The hyperfine ground state of a trapped electron with 54 nuclei

A spin 1/2, S₁, has H = Σ A S₁·I (model values, MHz) with 6 × ¹⁹F (I = 1/2, A = 30), 8 × ³⁵Cl (I = 3/2, A = 15), 8 × ¹⁹F (I = 1/2, A = 12), 8 × ¹⁹F (I = 1/2, A = 8) and 24 × ³⁹K (I = 3/2, A = 2). Bound the lowest energy E₀.

Bounds are rounded outwards (lower ones down, upper ones up), term by term in the sums for δ. Errors come from the printed bounds.

E₀ is at least the sum of the minima of H's parts, and for spins a ≤ b a dot product lies between −a(b+1) and ab. Nucleus by nucleus, E₀ ≥ −6×30×(1/2)×(1/2 + 1) − 8×15×(1/2)×(3/2 + 1) − 8×12×(1/2)×(1/2 + 1) − 8×8×(1/2)×(1/2 + 1) − 24×2×(1/2)×(3/2 + 1) = −465.

Call the groups' total spins S₂ to S₆. A star of bonds has no sign problem, so by Perron–Frobenius the ground state has each at its largest size, K = 6×1/2 = 3 for S₂, 8×3/2 = 12 for S₃, 8×1/2 = 4 for S₄, 8×1/2 = 4 for S₅ and 24×3/2 = 36 for S₆. Lieb–Mattis gives its total spin, S = |3 + 12 + 4 + 4 + 36 − 1/2| = 117/2. The collinear state gives E₀ ≤ −(1/2)×(30×3 + 15×12 + 12×4 + 8×4 + 2×36) = −211, and group by group E₀ ≥ −30×(1/2)×(3 + 1) − 15×(1/2)×(12 + 1) − 12×(1/2)×(4 + 1) − 8×(1/2)×(4 + 1) − 2×(1/2)×(36 + 1) = −244.5.

Slice the couplings into nested layers, each with one coupling to a sum of spins S(…):
  15 S₁·S₂ ≥ −15×(1/2)×(3 + 1) = −30
  3 S₁·S(2,3) ≥ −3×(1/2)×(15 + 1) = −24
  4 S₁·S(2,3,4) ≥ −4×(1/2)×(19 + 1) = −40
  6 S₁·S(2,3,4,5) ≥ −6×(1/2)×(23 + 1) = −72
  2 S₁·S(2…6) ≥ −2×(1/2)×(59 + 1) = −60
So E₀ ≥ −226.

For spin 1/2 and A > 0 the ground state has every group up and the central spin down, mixed with single flip-flops. Its energy is −ΣAK/2 − δ, where the secular equation reads δ = Σ A²K/(2ΣAK + 2δ − A). Here 2ΣAK = 844 and A²K = 30²×3 = 2700, 15²×12 = 2700, 12²×4 = 576, 8²×4 = 256, 2²×36 = 144. The right side falls with δ, so upper and lower bounds alternate, starting from half the largest A:
  δ ≤ 15 gives δ ≥ 2700/844 + 2700/859 + 576/862 + 256/866 + 144/872 ≥ 3.199 + 3.143 + 0.668 + 0.295 + 0.165 = 7.47
  δ ≥ 7.47 gives δ ≤ 2700/828.94 + 2700/843.94 + 576/846.94 + 256/850.94 + 144/856.94 ≤ 3.258 + 3.2 + 0.681 + 0.301 + 0.169 = 7.609
  δ ≤ 7.609 gives δ ≥ 2700/829.218 + 2700/844.218 + 576/847.218 + 256/851.218 + 144/857.218 ≥ 3.256 + 3.1982 + 0.6798 + 0.3007 + 0.1679 = 7.6026
  δ ≥ 7.6026 gives δ ≤ 2700/829.2052 + 2700/844.2052 + 576/847.2052 + 256/851.2052 + 144/857.2052 ≤ 3.2562 + 3.1983 + 0.6799 + 0.3008 + 0.168 = 7.6032
So E₀ ≥ −(844/4 + 7.6032) = −218.6032, and E₀ ≤ −218.6026.

From above, couple spins of sizes a and b to c (a ⊗ b → c), step by step. In a coupled state Sᵢ acts as gᵢS(X) (projection theorem), with g = 1 at first. Joining X to Y adds the energy G times the product S(X)·S(Y), where G = Σ A gᵢgⱼ over the bonds between them:
  Align S(2,3,4,5) to 23: g = 3/23 for spin 3, 4/23 for spin 4 and 12/23 for spin 12.
  S₁ with S(2,3,4,5), 1/2 ⊗ 23 → 45/2: product (528.75 − 0.75 − 552)/2 = −12, G = 30×(3/23) + 15×(12/23) + 12×(4/23) + 8×(4/23) = 350/23, energy −4200/23; g scales by (0.75 − 12)/528.75 = −1/47 and 48/47.
  S(1…5) with S₆, 45/2 ⊗ 36 → 117/2: product (3480.75 − 528.75 − 1332)/2 = 810, G = 2×(−1/47) = −2/47, energy −1620/47.
So E₀ ≤ −4200/23 − 1620/47 < −217.07, with S = 117/2.

Diagonalizing 6 states certifies −218.6031 ≤ E₀ ≤ −218.6030 MHz. Measured from the upper end, and relative to the 7.603 that it gains below the collinear state, the errors are 3241% for nuclei, 341% for groups, 97.3% for layers, <0.01% for δ's lower bound on E₀ and 20% for the coupled state. At total Sᶻ = 117/2, ⟨Sᶻ⟩ ≈ −0.482 for S₁, 2.992 for S₂, 11.993 for S₃, 3.998 for S₄, 3.999 for S₅ and 36.000 for S₆.